Random isotopes in a harmonic Kekulé honeycomb lattice: the zero-point energy

Atoms of mass 1 on the infinite Kekulé honeycomb lattice (disjoint hexagons, joined by link bonds) have one displacement x each. A site has 2 hexagon bonds and 1 link bond. A bond costs ½K(x_i − x_j)², with K = 4 (hexagon) and 1 (link). Independently, with probability 1/5, each atom has its mass multiplied by 1/4.
Bound the quantum ground-state energy per atom, e, with ħ = 1.

Bounds and ranges, including those in percent, are rounded outwards (lower ends down, upper ends up). Gaps and other percentages come from the printed bounds.

Let ξ = 1 or 4 be the factor on an atom's inverse mass, so that ξ_k = ⟨ξᵏ⟩ = 1.6, 4, 13.6, 52, 205.6. With D the force-constant matrix in mass-weighted coordinates, e = ½ tr √D per atom. This is 1.39235 to 1.39242 if every ξ = 1, and 2.78471 to 2.78483 if every ξ = 4. It is jointly concave in the ξ's and, as a trace norm, jointly convex in their square roots. By Jensen's inequality, the uniform crystal with ξ = 1.6 gives e ≤ 1.7613, and that with ξ = 1.44 = ⟨√ξ⟩² gives e ≥ 1.6708. The latter is also the energy of two pure domains, up to rounding.

At most μ₀ = 1 mode per atom can have ω > 0. The moments μ_k = tr Dᵏ per atom are sums over closed walks on the atoms. Staying has the weight 9/m, and stepping along a bond −K/m. Using one atom j times brings a factor ξ_j:
μ₁ = 9ξ₁ = 14.4
μ₂ = 81ξ₂ + 33ξ₁² = 408.48
μ₃ = 729ξ₃ + 891ξ₁ξ₂ = 15616.8
μ₄ = 6561ξ₄ + 10692ξ₁ξ₃ + 5859ξ₂² + 1152ξ₁²ξ₂ = 679370.4
μ₅ = 59049ξ₅ + 120285ξ₁ξ₄ + 143370ξ₂ξ₃ + 25920ξ₁²ξ₃ + 25920ξ₁ξ₂² = 31513497.12

Now 2e sums ω over the modes, and μ_k sums ω²ᵏ. By Hölder's inequality, e ≤ ½√(μ₀μ₁) ≤ 1.8974 and e ≥ ½√(μ₁³/μ₂) ≥ 1.3518. Polynomials that are nonnegative for ω ≥ 0 and have no odd power beyond ω, summed over the modes, do better:
(ω − 3)²(ω − 6)²(ω² + 18ω + 99) = ω⁶ − 108ω⁴ + 6075ω² − 26244ω + 32076 ≥ 0, so 52488e ≤ 32076μ₀ + 6075μ₁ − 108μ₂ + μ₃, or e ≤ 1.7349.
ω(ω − 4)²(ω − 7)²(149ω³ + 3278ω² + 25589ω + 74536) = 149ω⁸ − 20154ω⁶ + 987029ω⁴ − 25852400ω² + 58436224ω ≥ 0, so 116872448e ≥ 25852400μ₁ − 987029μ₂ + 20154μ₃ − 149μ₄, or e ≥ 1.5624.

Such polynomials with n double roots need the moments up to μ_2n, and the best roots are Gauss nodes. The moments are exact, from an expansion in the fluctuations of ξ with the listed number of terms.
n | μ_2n/μ_(2n−1) | terms | e ≥ | e ≤ | gap/upper bound | seconds from n − 1 to n
2 | 43.5 | 120 | 1.573 | 1.730 | 9.1% | 0.002
3 | 48.3 | 548 | 1.619 | 1.703 | 4.9% | 0.003
4 | 51.3 | 2308 | 1.647 | 1.689 | 2.5% | 0.004
5 | 53.5 | 9340 | 1.6568 | 1.6849 | 1.7% | 0.02
6 | 55.3 | 36812 | 1.6624 | 1.6814 | 1.1% | 0.07
8 | 57.5 | 546132 | 1.6707 | 1.6792 | 0.51% | 2
9 | 58.2 | 2079264 | 1.6729 | 1.6789 | 0.36% | 9
In all, 1.6729 ≤ e ≤ 1.6789.

The random mixture lies 0.1% to 0.5% above two pure domains, so zero-point motion strictly favours demixing. At other probabilities, with n = 8 or the domains for the lower bound:
probability | μ₁ | μ₂ | e ≥ | e ≤ | excess over domains
0.1 | 11.7 | 258.27 | 1.5315 (domains) | 1.5369 | at most 0.35%
0.25 | 15.75 | 485.8125 | 1.7414 | 1.7500 | 0.05% to 0.55%
0.5 | 22.5 | 894.75 | 2.0930 | 2.1010 | 0.2% to 0.6%
0.75 | 29.25 | 1340.8125 | 2.4404 | 2.4465 | 0.1% to 0.5%
0.9 | 33.3 | 1626.27 | 2.6460 | 2.6508 | 0.01% to 0.21%